Which solvable potential comes closest to a soft-core van der Waals well?

In the continuum in three dimensions, H = −∇² + V(r) (ħ = 1, mass ½), with V(r) = −15/(1 + r⁶). With n radial nodes, bound the levels (n = 0, ℓ = 0) and (n = 0, ℓ = 1) by pointwise comparison with solvable potentials. Errors, in brackets, are relative to the binding energy.

Bounds are rounded outwards (lower ones down, upper ones up). Errors and the gap come from the printed numbers.

Let U be V plus the centrifugal term. If U − W ≥ c everywhere, min–max puts each level above c plus W's level, and U − W ≤ c puts it below. Each c is proved in interval arithmetic, for rounded parameters. Only some of the forms tried are listed. On each side the last is the best, leaving aside any that barely improves on a simpler one. Errors are measured from the middle of the node count's interval.

For n = 0, ℓ = 0, U = −15/(1 + r⁶), and a validated node count gives −8.052 < E < −8.051.
- The Coulomb form, W = s(s − 1)/r² − b/r, has the level −b²/(2n + 2s)². With s = 1 and b = 3.17: W = −3.17/r and U − W ≥ −9.086, tightest at r ≈ 0.63. Adding −(3.17/2)² ≈ −2.512 gives E ≥ −11.60 (44%).
- The Pöschl–Teller form, W = α²s(s − 1)/sinh²(αr) − α²b(b + 1) sech²(αr), has the level −α²(b − s − 2n)² if b > s + 2n. With α = 0.8, s = 1 and b = 4.84: W = −18.089984 sech²(0.8r) and U − W ≥ −0.012, tightest at r ≈ 0.68 and ∞. Adding −(0.8·3.84)² ≈ −9.437 gives E ≥ −9.45 (17%).
- From below, the search found no gain from moving s away from 1 in the Coulomb form.
- The oscillator form, W = s(s − 1)/r² + b²r², has the level b(4n + 2s + 1). With s = 1 and b = 2.82: W = 7.9524r² and U − W ≤ −15, tightest at r ≈ 0 and 1.1. Adding 2.82·3 ≈ 8.460 gives E ≤ −6.54 (19%).
- Pseudoharmonic, with s = 1.14 and b = 3.15: W = 0.1596/r² + 9.9225r² and U − W ≤ −17.484, tightest at r ≈ 0.36 and 1.1. Adding 3.15·3.28 ≈ 10.332 gives E ≤ −7.15 (11%).
The gap is 29%. This is how far the two best curves lie from U:
r | 0.19 | 0.38 | 0.65 | 0.97 | 1.4
probability inside r | 2% | 15% | 50% | 85% | 98%
Pöschl–Teller, below | 2.69 | 1.57 | 0.03 | 2.27 | 4.55
pseudoharmonic, above | 2.29 | 0.01 | 1.03 | 0.21 | 3.80

For n = 0, ℓ = 1, U = −15/(1 + r⁶) + 2/r², and a validated node count gives −2.561 < E < −2.560.
- Pöschl–Teller, with α = 1.1, s = 2 and b = 3.82: W = 2.42/sinh²(1.1r) − 22.279004 sech²(1.1r) and U − W ≥ −0.034, tightest at r ≈ 0.79 and ∞. Adding −(1.1·1.82)² ≈ −4.008 gives E ≥ −4.05 (58%).
- The Morse form, W = α²b²(e^(−2α(r − s)) − 2e^(−α(r − s))), has the level −α²(b − n − ½)² if b > n + ½, on the whole line, which only lowers it. With α = 2.6, s = 0.62 and b = 1.23: W = 10.227204[e^(−5.2(r − 0.62)) − 2e^(−2.6(r − 0.62))] and U − W ≥ 0, tightest at r ≈ 0.28, 0.83 and ∞. Adding −(2.6·0.73)² ≈ −3.602 gives E ≥ −3.61 (41%).
- Pseudoharmonic, with s = 2.14 and b = 3.38: W = 2.4396/r² + 11.4244r² and U − W ≤ −19.353, tightest at r ≈ 0.47 and 1.0. Adding 3.38·5.28 ≈ 17.846 gives E ≤ −1.50 (41%).
- Pöschl–Teller, with α = 0.99, s = 2.5 and b = 5.45: W = 3.675375/sinh²(0.99r) − 34.45296525 sech²(0.99r) and U − W ≤ 6.744, tightest at r ≈ 0.55 and 1.1. Adding −(0.99·2.95)² ≈ −8.529 gives E ≤ −1.78 (30%).

By these comparisons, the step from (n = 0, ℓ = 0) up to (n = 0, ℓ = 1) is between 3.5 and 7.7.